The bottom of a frustrated band on an infinite decorated chain of three sites per cell

The operator cᵢ† puts a particle on site i. H is the sum of h over all shifts of the site numbers by multiples of 3. Enclose the lowest one-particle energy E₀ for
  (a) h = (2c₁†c₃ + c₂†c₃ + c₂†c₅ + c₂†c₆ + 2c₃†c₄ + c₃†c₅ + h.c.) + 2c₁†c₁ + c₂†c₂ + 2c₃†c₃
  (b) h = (−c₁†c₃ + 2c₂†c₃ + 2c₂†c₅ + 2c₂†c₆ − c₃†c₄ − 2c₃†c₅ + h.c.) + c₃†c₃
  (c) h = (−c₁†c₃ + c₂†c₃ + c₂†c₅ + c₂†c₆ + c₃†c₄ − c₃†c₅ + h.c.) + 2c₃†c₃
  (d) h = (2c₁†c₃ + c₂†c₃ + c₂†c₅ − c₂†c₆ + c₃†c₄ + c₃†c₅ + h.c.) + 2c₁†c₁ + c₃†c₃

Bounds, including intermediate ones, are rounded outwards (lower ones down, upper ones up). Percentages come from the rounded numbers as printed.

(a) For amplitudes that gain a phase z = exp(ik) per cell, H becomes
  [2, 0, 2 + 2z⁻¹]
  [0, 1 + z + z⁻¹, 1 + z + z⁻¹]
  [2 + 2z, 1 + z⁻¹ + z, 2]
Making every hopping negative can only lower E₀, as replacing ψ by |ψ| shows. The least ratio Hψ/ψ of any positive ψ is then a lower bound (Barta). With all hoppings negative and z = 1, (2, 3, 3) goes to (−8, −12, −11), so E₀ ≥ −4.

With the true signs, and x = cos k in [−1, 1], the leading minors of H + 2.9 are
  4.9
  9.8x + 19.11 ≥ 9.31, least at x = −1
  −35.6x² − 18.78x + 57.539 ≥ 3.159, least at x = 1
The last is never negative and the others are positive, so by Sylvester's criterion E₀ ≥ −2.9. But det(H + 2.8) = −35.2x² − 19.52x + 52.352 is −2.368 at x = 1, so a level lies below −2.8.

Hence −2.9 ≤ E₀ ≤ −2.8, a gap of 2.2% of the upper bound's depth below the spectrum's mean (at 5/3). Numerically (uncertified) E₀ ≈ −2.8435, so the lower bound has 57% of the slack.

(b) Now H(z) is
  [0, 0, −1 − z⁻¹]
  [0, 2z + 2z⁻¹, 2 + 2z − 2z⁻¹]
  [−1 − z, 2 + 2z⁻¹ − 2z, 1]
With all hoppings negative and z = 1, (2, 7, 5) goes to (−10, −58, −41), so E₀ ≥ −58/7 ≥ −8.29.

With the true signs, the leading minors of H + 5 are
  5
  20x + 25 ≥ 5, least at x = −1
  72x² + 102x + 40 ≥ 3.875, least at x ≈ −0.708
So E₀ ≥ −5. But det(H + 4.9) = 70.4x² + 97.84x + 33.859 is −0.133 at x = −0.7, so a level lies below −4.9.

Hence −5 ≤ E₀ ≤ −4.9, a gap of 1.9% of the upper bound's depth below the spectrum's mean (at 1/3). Numerically E₀ ≈ −4.9035, so the lower bound has 97% of the slack.

(c) Now H(z) is
  [0, 0, −1 + z⁻¹]
  [0, z + z⁻¹, 1 + z − z⁻¹]
  [−1 + z, 1 + z⁻¹ − z, 2]
With all hoppings negative and z = 1, (1, 3, 2) goes to (−4, −12, −7), so E₀ ≥ −4.

With the true signs, the leading minors of H + 2.5 are
  2.5
  5x + 6.25 ≥ 1.25, least at x = −1
  14x² + 23.5x + 10.625 ≥ 0.7633, least at x ≈ −0.839
So E₀ ≥ −2.5. But det(H + 2.4) = 13.6x² + 21.92x + 8.544 is −0.288 at x = −0.8, so a level lies below −2.4.

Hence −2.5 ≤ E₀ ≤ −2.4, a gap of 3.3% of the upper bound's depth below the spectrum's mean (at 2/3). Numerically E₀ ≈ −2.4286, so the lower bound has 71% of the slack.

(d) Now H(z) is
  [2, 0, 2 + z⁻¹]
  [0, z + z⁻¹, 1 − z + z⁻¹]
  [2 + z, 1 − z⁻¹ + z, 1]
With all hoppings negative and z = 1, (2, 5, 4) goes to (−8, −22, −17), so E₀ ≥ −22/5 = −4.4.

With the true signs, the leading minors of H + 2.5 are
  4.5
  9x + 11.25 ≥ 2.25, least at x = −1
  10x² + 11.5x + 4.375 ≥ 1.0687, least at x = −0.575
So E₀ ≥ −2.5. But det(H + 2.4) = 9.6x² + 10.32x + 1.904 is −0.856 at x = −0.5, so a level lies below −2.4.

Hence −2.5 ≤ E₀ ≤ −2.4, a gap of 2.9% of the upper bound's depth below the spectrum's mean (at 1). Numerically E₀ ≈ −2.4459, so the lower bound has 54% of the slack.